Two bosons in a row of four wells, in one dimension

Two bosons (ħ = m = 1) move in the continuum on the whole line, in the potential v(x) = −4.5/cosh²(x + 4.5) − 5/cosh²(x + 1.5) − 4/cosh²(x − 1.5) − 4/cosh²(x − 4.5). They have the Gaussian repulsion w(r) = 0.5 exp(−4r²). E is the lowest level, and E′ the second level.

Bounds, including those on v, orbital energies and Onsager's cost, are rounded outwards (lower ones down, upper ones up). Gaps come from the printed numbers.

Cutting the line at ±8 with Neumann conditions can only lower E, and v ≥ −0.017 outside. With one or two particles out there, their repulsion dropped and the rest bounded as below, the energy is at least −3.786 − 0.017 = −3.803 or −2 × 0.017 = −0.034. So a lower bound for |x| < 8 holds on the whole line, up to −3.803.

Inside the cuts, orbitals 1 to 6 have energies of at least −3.786, −3.313, −2.983, −2.870, −1.850, −1.406. Dropping w gives E ≥ −2 × 3.786 = −7.572.

Onsager: w is positive definite, so the two particles with countercharges 0, 1.1, 0 and 0 at −4.5, −1.5, 1.5 and 4.5 have energy ≥ 0, self-terms included. In place of their repulsion, v gains 1.1w(|x + 1.5|), at a cost of ½(2 + 0² + 1.1² + 0² + 0²)w(0) ≤ 0.803. The new levels inside the cuts give E ≥ −2 × 3.472 − 0.803 = −7.747, worse than dropping w.

A preliminary trial state gives E ≤ −7.35. Bazley's inequality w ≥ P[P(w + c)⁻¹P]⁻¹P − c holds for any projection P and shift c > 0. If P keeps the orbital products with energy under the cutoff −7.35 + c, all others stay at or above −7.35, and a finite matrix gives the bound. For the orbitals (1,1) alone, ⟨w⟩ ≈ 0.227 would become 1/1.468 − 0.5 ≈ 0.181 at c = 0.5. The cutoff −6.85 keeps (1,1) and (1,2), where 1/(w + 0.5) ≈ [[1.468, −0.057], [−0.057, 1.988]]. From unrounded entries and orbital energies, H becomes [[−7.3886, 0.0195], [0.0195, −7.0941]], which gives −7.390. The best trial state's main configurations in the first eight orbitals have these uncertified weights.
orbitals | energy | in that matrix's lowest state | in the best trial state
(1,1) | −2 × 3.786 = −7.572 | 0.9957 | 0.9895
(1,2) | −3.786 − 3.313 = −7.099 | 0.0043 | 0.0084
(1,3) | −3.786 − 2.983 = −6.769 | left out | 0.0006
(1,6) | −3.786 − 1.406 = −5.192 | left out | 0.0003
all others | – | under 0.0005 | 0.0012

Rayleigh–Ritz with walls at ±8 gives upper bounds, and gaps are relative to w's effect, 0.220.
c | cutoff | Neumann states | lower | upper | gap | time
0.5 | −6.85 | 2 | −7.390 | −7.345 | 20% | 30 ms
1 | −6.35 | 5 | −7.372 | −7.346 | 12% | 30 ms
3 | −4.35 | 20 | −7.3564 | −7.3475 | 4.0% | 30 ms
5 | −2.35 | 52 | −7.3536 | −7.3500 | 1.6% | 40 ms
10 | 2.65 | 158 | −7.35226 | −7.35142 | 0.38% | 70 ms
30 | 22.65 | 580 | −7.351968 | −7.351945 | 0.010% | 0.47 s
So −7.351968 ≤ E ≤ −7.351945. Removing one particle leaves one particle in [−3.78528, −3.78527], costing 3.566665 to 3.566698.

The same method encloses the other states.
state | bound without w (inside the cuts) | main orbitals and weight | lower | upper | minus E
second level | −7.099 | (1,2), 99% | −7.0910894 | −7.0910847 | [0.2608556, 0.2608833]
third level | −6.769 | (1,3), over 99% | −6.765440 | −6.765426 | [0.586505, 0.586542]

Other repulsions give:
w | E | E′ − E
0.05 exp(−4r²) | [−7.54793, −7.54792] | [0.45065, 0.45067]
0.125 exp(−4r²) | [−7.51428, −7.51427] | [0.41781, 0.41783]
0.25 exp(−4r²) | [−7.45900, −7.45898] | [0.36399, 0.36402]
0.75 exp(−4r²) | [−7.25201, −7.25196] | [0.16825, 0.16832]